Free energy of a lattice gas with plaquette interactions

Each site of the infinite square lattice is empty (0) or occupied (1). Every 2×2 block has Boltzmann weight 1 with no particle, one particle, just a pair along y, three particles or four particles; 2 with just a pair along x; and is otherwise forbidden. Bound κ = lim Z^(1/N), where Z sums these weights on a rectangle of N sites with free boundaries. The free energy per site is −kT ln κ.

Bounds are rounded outwards (lower ones down, upper ones up), and the gaps between them come from the printed numbers.

Let λₙ and μₙ be the growth factors of Z per row on an open strip and on a cylinder, with rows of n sites along y. Building Z column by column instead uses a matrix S that is symmetric, because the weights are mirror symmetric. Rayleigh's principle for S, with half of a strip as trial vector, gives κ^(n−m) ≥ λₙ/λₘ for odd m < n, and tr Sⁿ gives κⁿ ≤ μₙ for even n (Calkin–Wilf).

Each growth factor is the top eigenvalue of a transfer matrix T. Rows equivalent under spatial symmetry or exchanging 0 with 1 form one class, as do those joined by a slash, which continue alike. Entry (i, j) sums the weights of all rows of class j that can follow one of class i. Rows that are forbidden, or that nothing can follow, are left out.

Strip of 1, on 0 alone: λ₁ = 2.
Strip of 2, on 00, 01: T = [2 2; 2 2], so λ₂ = 4.
Cylinder of 2, joined both ways round, on 00, 01: T = [2 2; 2 4], so μ₂ = 3 + √5 ≈ 5.2361.
Strip of 3, on 000, 001, 010: T = [2 4 2; 2 4 2; 2 4 4] has the characteristic factor x² − 10x + 12, so λ₃ = 5 + √13 ≈ 8.6056.
Cylinder of 3, on 000, 001: T = [2 6; 2 8], so μ₃ = 5 + √21 ≈ 9.5826.
Strip of 4, on 0000/0001/0011, 0010, 0101, 0110: T = [8 4 2 2; 8 6 4 2; 8 8 8 0; 8 4 0 4] has the characteristic factor x³ − 26x² + 144x − 128, so λ₄ ≈ 18.645.
Cylinder of 4, on 0000, 0001, 0011, 0101: T = [2 8 4 2; 2 10 4 4; 2 8 6 0; 2 16 0 16] maps (17, 24, 13, 58) to (394, 558, 304, 1346), so 394/17 ≤ μ₄ ≤ 304/13. Numerically, μ₄ ≈ 23.231.
Strip of 5, on 00000/00001/00011, 00010, 00100, 00101, 00110, 01001, 01010, 01110: T = [10 4 2 4 4 4 2 2; 10 6 2 6 4 6 4 2; 10 4 4 8 4 4 4 2; 10 6 4 12 2 4 8 2; 10 4 2 2 6 6 0 2; 10 6 2 4 6 12 0 0; 10 8 4 16 0 0 16 4; 10 4 2 4 4 0 4 4] maps (19, 25, 26, 34, 17, 22, 46, 20) to (766, 1020, 1046, 1382, 684, 894, 1854, 810), so 1046/26 ≤ λ₅ ≤ 1020/25. Numerically, λ₅ ≈ 40.478.
Cylinder of 6, on 000000, 000001, 000011, 000101, 000111, 001001, 001011, 010101: T = [2 12 12 12 6 6 12 2; 2 14 12 18 6 8 16 4; 2 12 14 8 6 8 14 0; 2 18 8 44 8 4 16 16; 2 12 12 16 8 2 8 4; 2 16 16 8 2 24 32 0; 2 16 14 16 4 16 28 0; 2 24 0 96 12 0 0 64], so μ₆ ≈ 108.51.

Each eigenvalue lies between a Rayleigh quotient and the largest ratio (Tv)ᵢ/vᵢ of a positive vector (Collatz–Wielandt), and what follows uses those enclosures unrounded, or the exact values. The table skips some odd n, takes the best m, and gives the least gap so far in ln κ over the estimated entropy, Δ ≈ 0.37 per site.
n | m | κ ≥ | κ ≤ | gap/Δ | time
2 | 1 | 2.0000 | 2.2883 | 36% | <0.01 s
3 | 1 | 2.0743 | – | 27% | <0.01 s
4 | 3 | 2.1666 | 2.1955 | 3.6% | <0.01 s
5 | 3 | 2.1687 | – | 3.3% | <0.01 s
6 | 5 | 2.1728 | 2.1840 | 1.4% | <0.01 s
8 | 7 | 2.1744 | 2.1805 | 0.76% | <0.01 s
10 | 9 | 2.1750 | 2.1789 | 0.48% | 0.01 s
12 | 11 | 2.1754 | 2.1780 | 0.32% | 0.04 s
14 | 13 | 2.1755 | 2.1775 | 0.25% | 0.1 s
16 | 15 | 2.1756 | 2.1772 | 0.20% | 0.8 s

Parity matters here: μ₃^(1/3) = 2.124 is below κ. The trial vector may also weight the states 0, 1 along each side of the strip: (3, 1) lifts √(λ₃/λ₁) from 2.0743 to 2.1617, and (3, 5) lifts √(λ₅/λ₃) from 2.1687 to 2.1750. Strips and cylinders with rows along x give 2.173 ≤ κ ≤ 2.188 up to n = 10.

Altogether 0.77730 ≤ ln κ ≤ 0.77804. With all weights raised to the powers 1 ∓ 0.1, μ₁₆ gives κ ≤ 2.1003 and κ ≤ 2.2794. As ln κ is convex in that power, chords to κ ≥ 2.1756 bound its slope, the mean log weight per site: 0.35 ≤ ⟨ln w⟩ ≤ 0.47. So the entropy has 0.30 ≤ ln κ − ⟨ln w⟩ ≤ 0.43.